Certified correlations of a spin-½ Heisenberg strip with five sites and one heptagon per cell

Each cell n ∈ ℤ has spins aₙ, bₙ, cₙ, dₙ and fₙ of length ½ (ħ = 1), and

H = Σₙ [0.75 (aₙ·bₙ + aₙ·cₙ + fₙ·bₙ₊₁ + bₙ·dₙ + dₙ·aₙ₊₁) + cₙ·fₙ].

Bound the mean of O = bₙ·cₙ, averaged over n, in every ground state, and then other correlations.

Bounds, including those on probabilities, are rounded outwards (lower ones down, upper ones up). Widths and probabilities come from the printed bounds.

The spectrum of O runs from −0.75 to 0.25. A matrix-product state of bond dimension χ = 48 has energy at most U = −1.8656 per cell. A ground state of H is a trial state for H + tΣₙO, so if that operator's energy is at least L(t), then t⟨O⟩ ≥ L(t) − U.

For t = 1, that operator is the sum of the translates of

K = 0.75 a₁·b₁ + 0.75 a₁·c₁ + 0.75 f₁·b₂ + 0.75 b₁·d₁ + 0.75 d₁·a₂ + c₁·f₁ + b₁·c₁.

The sectors of K begin at −2.1451 for total spin ½, −1.680 for 3/2, −0.573 for 5/2 and 1.4375 for 7/2. So ⟨O⟩ ≥ (−2.146 + 1.8656)/1 ≥ −0.281.

For t = −2, take

K = 0.05 a₁·b₁ + 0.7 a₂·b₂ + 0.5 a₁·c₁ + 0.25 a₂·c₂ + 0.75 f₁·b₂ + 0.55 b₁·d₁ + 0.2 b₂·d₂ + 0.75 d₁·a₂ + c₁·f₁ − 1.6 b₁·c₁ − 0.4 b₂·c₂.

The lowest sectors of K begin at −2.3004 for total spin ½, −2.151 for 3/2 and −1.822 for 5/2. So ⟨O⟩ ≤ (−2.301 + 1.8656)/(−2) ≤ 0.218.

Averaged over translations, any state's density matrix on the consecutive sites a₁, b₁, c₁, d₁, f₁, a₂, b₂, c₂, d₂, f₂, a₃ (written a₁…a₃) has equal marginals on its first and last six spins. Minimizing the energy over all such matrices, at round values of t picked with hindsight from the optimization below, gives:

t | L(t) | ⟨O⟩
−2 | −2.239 | ≤ 0.187
−1 | −2.053 | ≤ 0.188
−0.5 | −1.979 | ≤ 0.227
0.2 | −1.9165 | ≥ −0.255
0.5 | −1.914 | ≥ −0.097
1 | −2.008 | ≥ −0.143

With t optimized for each side, and shown rounded, the interval closes as follows. Each row rests on separate certificates, which are not printed. Widths are fractions of the operator's spectral range.

best cluster tried of each length, by L(0) | L(0) | best t (lower, upper) | ⟨O⟩ | width | time
a₁…b₂ | −2.075 | 0.837, −5.23 | −0.238 to 0.234 | 47% | 0.06 s
a₁…c₂ | −2.061 | 0.893, −4.4 | −0.208 to 0.230 | 44% | 0.1 s
a₁…d₂ | −1.972 | 0.7621, −2.0 | −0.136 to 0.204 | 34% | 0.2 s
a₁…f₂ | −1.941 | 0.697, −1.564 | −0.113 to 0.189 | 30% | 0.5 s
a₁…a₃ | −1.928 | 0.637, −1.4 | −0.087 to 0.184 | 27% | 2 s

Without any U, a₁…a₃ allows −0.75 to 0.25; with U = −0.931 (χ = 1), −0.708 to 0.25; with U = −1.525 (χ = 2), −0.458 to 0.25; with U = −1.797 (χ = 4), −0.187 to 0.219; with U = −1.85 (χ = 8), −0.111 to 0.194.

The same method bounds other means. The last two columns, from the density matrix that gives L(0) and from the trial state, are uncertified.

operator | spectral range | proved on a₁…a₃ | width | at L(0) | trial state
aₙ·bₙ | 1 | −0.488 to 0.009 | 50% | −0.161 | −0.299
aₙ·cₙ | 1 | −0.559 to −0.065 | 49% | −0.418 | −0.254
bₙ·dₙ | 1 | −0.598 to −0.242 | 36% | −0.434 | −0.432
cₙ·fₙ | 1 | −0.722 to −0.323 | 40% | −0.502 | −0.613
bₙ·cₙ | 1 | −0.087 to 0.184 | 27% | 0.072 | 0.055
cₙ·dₙ | 1 | −0.195 to 0.117 | 31% | −0.029 | −0.008
aₙ·dₙ | 1 | −0.108 to 0.213 | 32% | 0.054 | 0.114
bₙ·fₙ | 1 | −0.189 to 0.101 | 29% | −0.024 | −0.049
fₙ·cₙ₊₁ | 1 | −0.207 to 0.122 | 33% | −0.043 | −0.005

These averages over n have consequences. The spins cₙ and fₙ are entangled for at least some n, as −0.323 < −0.25, the limit for separable states, and form a singlet with mean probability 57.3 to 97.2%. The signs of ⟨aₙ·bₙ⟩, ⟨bₙ·cₙ⟩, ⟨cₙ·dₙ⟩, ⟨aₙ·dₙ⟩, ⟨bₙ·fₙ⟩ and ⟨fₙ·cₙ₊₁⟩ stay open.